The saturation field of the spin-(½, 3/2) Ising–Heisenberg two-leg ladder with single-ion anisotropy

Each cell n ∈ ℤ has spins aₙ and bₙ of lengths ½ and 3/2 (ħ = 1), and

H = H₀ − h Sᶻ_total, with H₀ = Σₙ [aᶻₙaᶻₙ₊₁ + bᶻₙbᶻₙ₊₁ + aₙ·bₙ + (bᶻₙ)²].

Bracket h_sat, the least h at which the polarized state is a ground state.

Bounds are rounded outwards (lower ones down, upper ones up), but values after ≈ are rounded to the nearest.

The polarized state has ⟨H₀⟩ = 1/4 + 2 × 9/4 + 3/4 = 5.5 per cell. A magnon (one spin lowered by a step) of momentum k costs an eigenvalue of h + T, where the Hermitian matrix T has

T_aa = −2.5, T_bb = −5.5, T_ab = 0.5√3.

At every k, det(h + T) = h² − 8h + 13. The largest root in h is the same at every k (a flat band). Below it a magnon lowers the energy, so h_sat ≥ h₁ = 4 + √3 ≈ 5.73205.

For each spin let ν = s − Sᶻ and β = S⁺/√(2s). Then, summing the quadratic form over sites, H = const + β†(h + T)β + V, with

V = Σₙ [ν(aₙ)ν(aₙ₊₁) + ν(bₙ)ν(bₙ₊₁) + ν(aₙ)ν(bₙ) + (h − 2.5) ν(bₙ)(ν(bₙ) − 1)/3].

Every part is nonnegative at h₁, so h_sat = h₁ exactly.

For comparison, H is the sum of the translates of

K = aᶻ₁aᶻ₂ + bᶻ₁bᶻ₂ + (1/2) [a₁·b₁ + a₂·b₂ + (bᶻ₁)² + (bᶻ₂)²] − h[(1/2) (aᶻ₁ + aᶻ₂ + bᶻ₁ + bᶻ₂)],

whose polarized state lies below all its states with 1, 2, 3 and 4 magnons beyond h ≈ 5.732051, 4.947, 4.138 and 3.379 respectively (no larger number needs more than the highest of these), so h_sat ≤ 5.73206.

With coupling g on (bᶻₙ)², and 2, 3 and 4 magnons kept within spans of only 32, 16 and 10 sites, which can understate or hide their binding:

g | h₁ | reached at | from 2 to 4 magnons | best upper bound on a₁…b₃
−1 | 3 | every k | 3.5485 (N = 3) | 3.5486
0.25 | (13 + √21)/4 ≈ 4.3956 | every k | not needed | 4.3957
0.5 | (7 + √7)/2 ≈ 4.8229 | every k | not needed | 4.8229
1.5 | (9 + √19)/2 ≈ 6.6794 | every k | not needed | 6.6795
2 | 5 + √7 ≈ 7.6458 | every k | not needed | 7.6458
3 | 6 + √13 ≈ 9.6056 | every k | not needed | 9.6056